Energy bounds for the spin-1 XX chain with silver-mean bonds

An infinite chain has spins Sₙ of length 1 (ħ = 1). A bond of type A adds 0.25 (SˣₙSˣₙ₊₁ + SʸₙSʸₙ₊₁) to H, and one of type B adds SˣₙSˣₙ₊₁ + SʸₙSʸₙ₊₁. The letters are those of the infinite word that A → AAB, B → A generates. Bound the ground-state energy per site, e.

Bounds are rounded outwards (lower ones down, upper ones up). Gaps come from the printed bounds.

The word begins AABAABAAABAABAAABAABAABA. The letter counts transform by [[2, 1], [1, 0]], with leading eigenvalue 1 + √2, so A and B have frequencies √2/2 and (2 − √2)/2. Counting longer words in the substituted ones gives theirs likewise. Share each term equally among the windows of three spins that hold it. H is the sum of the windows' operators, so e is at least the mean of their lowest levels.

bonds | frequency | operator | lowest level
AA | −1 + √2 | 0.125 (Sˣ₁Sˣ₂ + Sʸ₁Sʸ₂) + 0.125 (Sˣ₂Sˣ₃ + Sʸ₂Sʸ₃) | −√6/8 ≈ −0.3062
AB | (2 − √2)/2 | 0.125 (Sˣ₁Sˣ₂ + Sʸ₁Sʸ₂) + 0.5 (Sˣ₂Sˣ₃ + Sʸ₂Sʸ₃) | −0.7871
BA | (2 − √2)/2 | 0.5 (Sˣ₁Sˣ₂ + Sʸ₁Sʸ₂) + 0.125 (Sˣ₂Sˣ₃ + Sʸ₂Sʸ₃) | −0.7871

So e ≥ −0.5880.

On four spins equal shares give −0.5776. Shares may depend on the word, if they still add up along the chain. These optimized and rounded ones do better:

bonds | frequency | operator | lowest level
AAA | (−4 + 3√2)/2 | 0.02 (Sˣ₁Sˣ₂ + Sʸ₁Sʸ₂) + 0.2 (Sˣ₂Sˣ₃ + Sʸ₂Sʸ₃) + 0.03 (Sˣ₃Sˣ₄ + Sʸ₃Sʸ₄) | −0.3088
AAB | (2 − √2)/2 | 0.02 (Sˣ₁Sˣ₂ + Sʸ₁Sʸ₂) + 0.02 (Sˣ₂Sˣ₃ + Sʸ₂Sʸ₃) + 0.02 (Sˣ₃Sˣ₄ + Sʸ₃Sʸ₄) | −0.0715
ABA | (2 − √2)/2 | 0.2 (Sˣ₁Sˣ₂ + Sʸ₁Sʸ₂) + 0.96 (Sˣ₂Sˣ₃ + Sʸ₂Sʸ₃) + 0.21 (Sˣ₃Sˣ₄ + Sʸ₃Sʸ₄) | −1.6441
BAA | (2 − √2)/2 | 0.02 (Sˣ₁Sˣ₂ + Sʸ₁Sʸ₂) + 0.02 (Sˣ₂Sˣ₃ + Sʸ₂Sʸ₃) + 0.03 (Sˣ₃Sˣ₄ + Sʸ₃Sʸ₄) | −0.0842

So e ≥ −0.5647.

On five spins equal shares give −0.5686. These optimized and rounded ones do better:

bonds | frequency | operator | lowest level
AAAB | (−4 + 3√2)/2 | 0.02 (Sˣ₁Sˣ₂ + Sʸ₁Sʸ₂) + 0.1 (Sˣ₂Sˣ₃ + Sʸ₂Sʸ₃) + 0.04 (Sˣ₃Sˣ₄ + Sʸ₃Sʸ₄) + 0.02 (Sˣ₄Sˣ₅ + Sʸ₄Sʸ₅) | −0.2110
AABA | (2 − √2)/2 | 0.02 (Sˣ₁Sˣ₂ + Sʸ₁Sʸ₂) + 0.12 (Sˣ₂Sˣ₃ + Sʸ₂Sʸ₃) + 0.48 (Sˣ₃Sˣ₄ + Sʸ₃Sʸ₄) + 0.09 (Sˣ₄Sˣ₅ + Sʸ₄Sʸ₅) | −0.8437
ABAA | (2 − √2)/2 | 0.08 (Sˣ₁Sˣ₂ + Sʸ₁Sʸ₂) + 0.48 (Sˣ₂Sˣ₃ + Sʸ₂Sʸ₃) + 0.12 (Sˣ₃Sˣ₄ + Sʸ₃Sʸ₄) + 0.03 (Sˣ₄Sˣ₅ + Sʸ₄Sʸ₅) | −0.8455
BAAA | (−4 + 3√2)/2 | 0.02 (Sˣ₁Sˣ₂ + Sʸ₁Sʸ₂) + 0.02 (Sˣ₂Sˣ₃ + Sʸ₂Sʸ₃) + 0.1 (Sˣ₃Sˣ₄ + Sʸ₃Sʸ₄) + 0.01 (Sˣ₄Sˣ₅ + Sʸ₄Sʸ₅) | −0.1827
BAAB | 3 − 2√2 | 0.02 (Sˣ₁Sˣ₂ + Sʸ₁Sʸ₂) + 0.02 (Sˣ₂Sˣ₃ + Sʸ₂Sʸ₃) + 0.02 (Sˣ₃Sˣ₄ + Sʸ₃Sʸ₄) + 0.02 (Sˣ₄Sˣ₅ + Sʸ₄Sʸ₅) | −0.0936

So e ≥ −0.5586.

From above, cut the chain into blocks in symmetrized ground states, so that cut bonds average to zero. For example, open blocks have ground energies −0.354 for A, −1.414 for B, −0.894 for AAA, −1.879 for AAB and −1.789 for ABA. Optimized cuts give e ≤ −0.457 for blocks of up to 2 spins, −0.500 for 4, −0.516 for 6, −0.523 for 8 and −0.529 for 10. With up to six, the main blocks are BAAAB (30% of the spins), ABAA (18%) and BAABA (15%). After 8 substitutions A and B become blocks of 1393 and 577 spins that tile the chain with the frequencies of A and B. On them, matrix-product states of bond dimension 16 have energies of at most −760.92 and −314.11, so the mean energy over the mean length gives e ≤ −0.5459.

In the optimized lower bounds below, each window may pass to the next any operator on their common spins, which can beat the shares printed above. A gap is the distance to −0.5459, as a fraction of |e| ≈ 0.5459.

spins | words | equal shares | gap | optimized | gap | time
3 | 3 | −0.5880 | 7.7% | −0.581 | 6.4% | 0.2 s
4 | 4 | −0.5776 | 5.8% | −0.564 | 3.3% | 0.8 s
5 | 5 | −0.5686 | 4.2% | −0.5555 | 1.8% | 6 s

Hence −0.5555 ≤ e ≤ −0.5459. The lower bound comes from the optimized windows of five spins in this table, by a separate certificate that is not printed.